Three qubits on a triangle with antisymmetric exchange, and one mode with anisotropic coupling

With Pauli matrices X, Y, Z and an untruncated oscillator a, in units of a's quantum,
H = Z₁ + Z₂ + Z₃ + X₁Z₂ − Z₁X₂ − X₁Z₃ + Z₁X₃ + X₂Z₃ − Z₂X₃ + a†a + [(0.8(X₁ − X₂ + X₃) + 0.4i(Y₁ − Y₂ + Y₃))a† + h.c.].
Bound the ground energy E from below, by sums of squares and by constraints on the ground state's moments.

Bounds are rounded outwards (lower ones down, upper ones up). Gaps and percentages come from the printed numbers, unless stated otherwise.

H is real. A Ritz state with up to 25 quanta gives E ≤ −7.17236, which is S ≈ 3.57 below the uncoupled level at −3.606. Dropping the square A†A with A = 0.8(X₁ − X₂ + X₃) + 0.4i(Y₁ − Y₂ + Y₃) + a leaves −2.4 + 1.64(Z₁ + Z₂ + Z₃) + 1.28(X₁X₂ − X₁X₃ + X₂X₃) + X₁Z₂ − Z₁X₂ − X₁Z₃ + Z₁X₃ + X₂Z₃ − Z₂X₃ + 0.32(Y₁Y₂ − Y₁Y₃ + Y₂Y₃), so E ≥ −8.6392, a gap of 0.41 S.

Any other squares A†A may be dropped too, if what remains acts on the qubits alone. Letting A combine a, a† and qubit operators of the same symmetry gives −7.2646, closing 94% of that gap. Further terms in A, the best pair first, with the runners-up in brackets:
Z₂a and Z₂a†: −7.2257, 96% closed (in their place, the pair with X₁X₃a would reach about −7.2270 and that with X₁X₂a −7.2417).
X₁X₃a and X₁X₃a†: −7.2021, 98% closed (in their place, the pair with X₁Z₂X₃a would reach about −7.2021 and that with X₁X₂a −7.2150).
X₁X₂a and X₁X₂a†: −7.1898, 99% closed (in their place, the pair with X₂X₃a would reach about −7.1898 and that with Z₁Z₂Z₃a −7.1906).
Y₁Y₂Z₃a and Y₁Y₂Z₃a†: −7.1823, 99% closed (in their place, the pair with Y₁Z₂Y₃a would reach about −7.1839 and that with Z₁Z₂Z₃a −7.1844).

Allowing every A that is linear in the oscillator is the same as minimizing ⟨H⟩ over moments of degree 2 with all ⟨A†A⟩ ≥ 0, and gives −7.1798. An eigenstate also has ⟨[H, O]⟩ = 0, which that optimum violates. Of the most violated cases, these four gain most, with shares from unrounded bounds:
[H, X₁X₂X₃a] = −0.8(X₁X₂ − X₁X₃ + X₂X₃) + 0.4(X₁X₂Z₃ − X₁Z₂X₃ + Z₁X₂X₃) − 2i(X₁Y₂a − Y₁X₂a − X₁Y₃a + Y₁X₃a + X₂Y₃a − Y₂X₃a) − X₁X₂X₃a + 2i(X₁X₂Y₃a + X₁Y₂X₃a + Y₁X₂X₃a) − 0.8(X₁X₂Z₃a² − X₁X₂Z₃a†a − X₁Z₂X₃a² + X₁Z₂X₃a†a + Z₁X₂X₃a² − Z₁X₂X₃a†a) has the mean 0.024. Imposed alone, it closes 1.2% of what is left.
[H, Y₁X₂Y₃a] = −0.4i(Y₁X₂ + X₂Y₃) + 0.8Y₁Y₃ + 0.8i(Y₁X₂Z₃ + Z₁X₂Y₃) − 0.4Y₁Z₂Y₃ + 2i(X₁Y₃a − Y₁X₃a) − 2i(X₁X₂Y₃a + Y₁X₂X₃a − Y₁Y₂Y₃a) − Y₁X₂Y₃a + 1.6i(Y₁X₂Z₃a² + Y₁X₂Z₃a†a + Z₁X₂Y₃a² + Z₁X₂Y₃a†a) + 0.8(Y₁Z₂Y₃a² − Y₁Z₂Y₃a†a) has the mean −0.035. Imposed alone, it closes under 1% of what is left.
[H, Y₁Y₂X₃a] = −0.8Y₁Y₂ + 0.4i(Y₁X₃ − Y₂X₃) + 0.4Y₁Y₂Z₃ − 0.8i(Y₁Z₂X₃ − Z₁Y₂X₃) − 2i(X₁Y₂a − Y₁X₂a) − 2i(X₁Y₂X₃a + Y₁X₂X₃a − Y₁Y₂Y₃a) − Y₁Y₂X₃a − 0.8(Y₁Y₂Z₃a² − Y₁Y₂Z₃a†a) − 1.6i(Y₁Z₂X₃a² + Y₁Z₂X₃a†a − Z₁Y₂X₃a² − Z₁Y₂X₃a†a) has the mean −0.032. Imposed alone, it closes under 1% of what is left.
[H, X₁Y₂Y₃a] = −0.4i(X₁Y₂ − X₁Y₃) − 0.8Y₂Y₃ + 0.8i(X₁Y₂Z₃ − X₁Z₂Y₃) + 0.4Z₁Y₂Y₃ − 2i(X₂Y₃a − Y₂X₃a) − 2i(X₁X₂Y₃a + X₁Y₂X₃a − Y₁Y₂Y₃a) − X₁Y₂Y₃a + 1.6i(X₁Y₂Z₃a² + X₁Y₂Z₃a†a − X₁Z₂Y₃a² − X₁Z₂Y₃a†a) − 0.8(Z₁Y₂Y₃a² − Z₁Y₂Y₃a†a) has the mean −0.032. Imposed alone, it closes under 1% of what is left.
A ground state has ⟨O†[H, O]⟩ ≥ 0 as well, since O cannot lower its energy. One case limits the fourth moment:
O = a²: ⟨1.6(X₁a†²a − X₂a†²a + X₃a†²a) + 0.8i(Y₁a†²a − Y₂a†²a + Y₃a†²a) + 2a†²a²⟩ ≤ 0.

In the table O runs over the products whose commutator fits the degree, and ⟨Oᵢ†[H, Oⱼ]⟩ is a positive matrix. A row keeps the bound from a subset of its constraints if that came out higher.
constraints | moments | lower bound | gap/S | time
degree 2: squares | 199 | −7.1798 | 0.0021 | 70 ms
and [H, O] | 199 | −7.1744 | 5.7e-4 | 0.1 s
and O†[H, O] | 199 | −7.1744 | 5.7e-4 | 0.5 s
degree 4: squares alone | 491 | −7.1798 | 0.0021 | 1 s
and O†[H, O] for O = a² | 491 | −7.1783 | 0.0017 | 0.6 s
and [H, O] | 491 | −7.1735 | 3.2e-4 | 0.7 s
and O†[H, O] | 491 | −7.1735* | 3.2e-4 | 30 s
*Proved, but the solver was too inaccurate to tell whether these constraints give more.
Squares of degree 4 alone gain nothing, as their quartic terms cannot cancel. The solver's residuals are bounded with the ground state's ‖aᵏψ‖ ≤ 3.6ᵏ, which follows from taking those powers for O.

With ⟨H⟩ held below the Ritz bound, the sixth row encloses these moments of the equal mixture of ground states:
moment | first row's optimum (uncertified) | proved
⟨Z₁⟩ | −0.228 | [−0.63, 0.18]
⟨Z₂⟩ | −0.210 | [−0.208, −0.204]
⟨Z₃⟩ | −0.228 | [−0.63, 0.18]
⟨X₁Z₂⟩ | −0.012 | [−0.23, 0.20]
⟨Z₁X₂⟩ | 0.404 | [0.17, 0.64]
⟨X₁Z₃⟩ | 0.422 | [0.21, 0.63]
⟨Z₁X₃⟩ | −0.422 | [−0.63, −0.21]
⟨X₂Z₃⟩ | −0.404 | [−0.64, −0.17]
⟨Z₂X₃⟩ | 0.012 | [−0.20, 0.23]